Smearing bounds for a quantum plasma of four species

Point charges Z fill space on a rigid background of charge density −3/(4πr_s³), with Coulomb forces, in Hartree units. We bound the ground-state energy per particle, ε, at r_s = 0.03, 0.2, 1.5 and 4.

Species | Fixed share | Z | Mass | Statistics
A | 0.1 | 1 | 1 | Fermi, one flavour
B | 0.2 | 2 | 3 | Fermi, two flavours
C | 0.4 | 3 | 4 | Bose
D | 0.3 | 4 | 8 | Fermi, four flavours

Bounds are rounded outwards (lower ones down, upper ones up), and each species' trial energy is rounded up. Gaps come from the printed numbers.

Following Lieb and Narnhofer, smear each charge over a radius R, with a share Q(y) of it within yR. By Newton's theorem that lowers the repulsion, and with the self-energies Z²α/R added the electrostatic energy is positive. Here α = (1 + ∫₀¹Q²/y² dy)/2. The background costs ZβR²/(2r_s³) more, with β = ∫₀¹y² dQ. The best R = r_s∛(Zα/β) bounds the potential energy by −cZ^(5/3)/r_s, where c = (3/2)∛(α²β).

(a) The density ∝ (1 − y)³/y has Q = 10y² − 20y³ + 15y⁴ − 4y⁵, so Q²/y² = 100y² − 400y³ + 700y⁴ − 680y⁵ + 385y⁶ − 120y⁷ + 16y⁸. Then 2α = 1 + 100/3 − 100 + 140 − 340/3 + 55 − 15 + 16/9 = 25/9, and β = 5 − 12 + 10 − 20/7 = 1/7. So ∛(α/β) = 2.134 and c ≤ 0.9762.

(b) The density ∝ y³(1 + 3y)(1 − y²) has Q = (28/23)y⁶ + (72/23)y⁷ − (21/23)y⁸ − (56/23)y⁹, so Q²/y² = (784/529)y¹⁰ + (4032/529)y¹¹ + (4008/529)y¹² − (6160/529)y¹³ − (7623/529)y¹⁴ + (2352/529)y¹⁵ + (3136/529)y¹⁶. Then 2α = 1 + 784/5819 + 336/529 + 4008/6877 − 440/529 − 2541/2645 + 147/529 + 3136/8993 = 7631529/6429995, and β = 21/23 + 56/23 − 84/115 − 504/253 = 791/1265. So ∛(α/β) = 0.9827 and c ≤ 0.9059.

(c) The density ∝ y²(1 + 2y³) has Q = (4/9)y⁵ + (5/9)y⁸, so Q²/y² = (16/81)y⁸ + (40/81)y¹¹ + (25/81)y¹⁴. Then 2α = 1 + 16/729 + 10/243 + 5/243 = 790/729, and β = 20/63 + 4/9 = 16/21. So ∛(α/β) = 0.8926 and c ≤ 0.9106.

The uniform ball has α = β = 3/5 and c = 9/10, the best of these. Here ⟨Z^(5/3)⟩ = 0.1 + 0.2 × 3.1748 + 0.4 × 6.2403 + 0.3 × 10.079 = 6.2548, which one radius for all would raise to ∛(⟨Z²⟩²⟨Z⟩) = ∛(9.3² × 2.9) = 6.3065. Ideal Fermi seas bound the kinetic energy by (0.1 × 0.18582 + 0.2 × 0.061941 + 0.3 × 0.019174)/r_s² = 0.036722/r_s². From above, fermions take the best of a Fermi sea, a polarized one and a polarized determinant of Gaussians on a bcc lattice while bosons take a Bogoliubov state or a bcc crystal of Gaussians. The species are either mixed but independent, or apart in neutral domains, and the table has each one's energy per particle.

r_s | 0.03 | 0.2 | 1.5 | 4
ε ≥, uniform balls of one radius | −148.4 | −27.47 | −3.768 | −1.417
ε ≥, (a) | −162.8 | −29.62 | −4.055 | −1.525
ε ≥, (b) | −148.1 | −27.42 | −3.762 | −1.415
ε ≥, (c) | −149.1 | −27.57 | −3.781 | −1.422
ε ≥, uniform balls with R ∝ ∛Z | −146.9 | −27.23 | −3.737 | −1.406
A mixed | 200.3 (sea) | 3.71 (sea) | −0.042 (sea) | −0.038 (crystal)
B mixed | 43.8 (sea) | −2.27 (polarized) | −0.732 (crystal) | −0.310 (crystal)
C mixed | −48.9 (Bogoliubov) | −11.50 (crystal) | −2.321 (crystal) | −0.936 (crystal)
D mixed | −93.3 (crystal) | −25.99 (crystal) | −4.114 (crystal) | −1.596 (crystal)
ε ≤, mixed | −18.7 | −12.48 | −2.313 | −0.919
A apart | 1929.7 (sea) | 40.97 (sea) | 0.395 (sea) | −0.034 (sea)
B apart | 209.4 (sea) | −1.47 (sea) | −1.231 (crystal) | −0.557 (crystal)
C apart | −64.0 (Bogoliubov) | −13.57 (crystal) | −3.018 (crystal) | −1.235 (crystal)
D apart | −97.2 (polarized) | −33.29 (crystal) | −5.440 (crystal) | −2.124 (crystal)
ε ≤, apart | 180.1 | −11.61 | −3.045 | −1.246
best gap/(0.9⟨Z^(5/3)⟩/r_s) | 68% | 52% | 18% | 11%

With each species in its own neutral domain, the kinetic bound becomes 0.23216/r_s², so ε ≥ 70.3 at r_s = 0.03. That exceeds the upper bound, so there they don't separate in that way.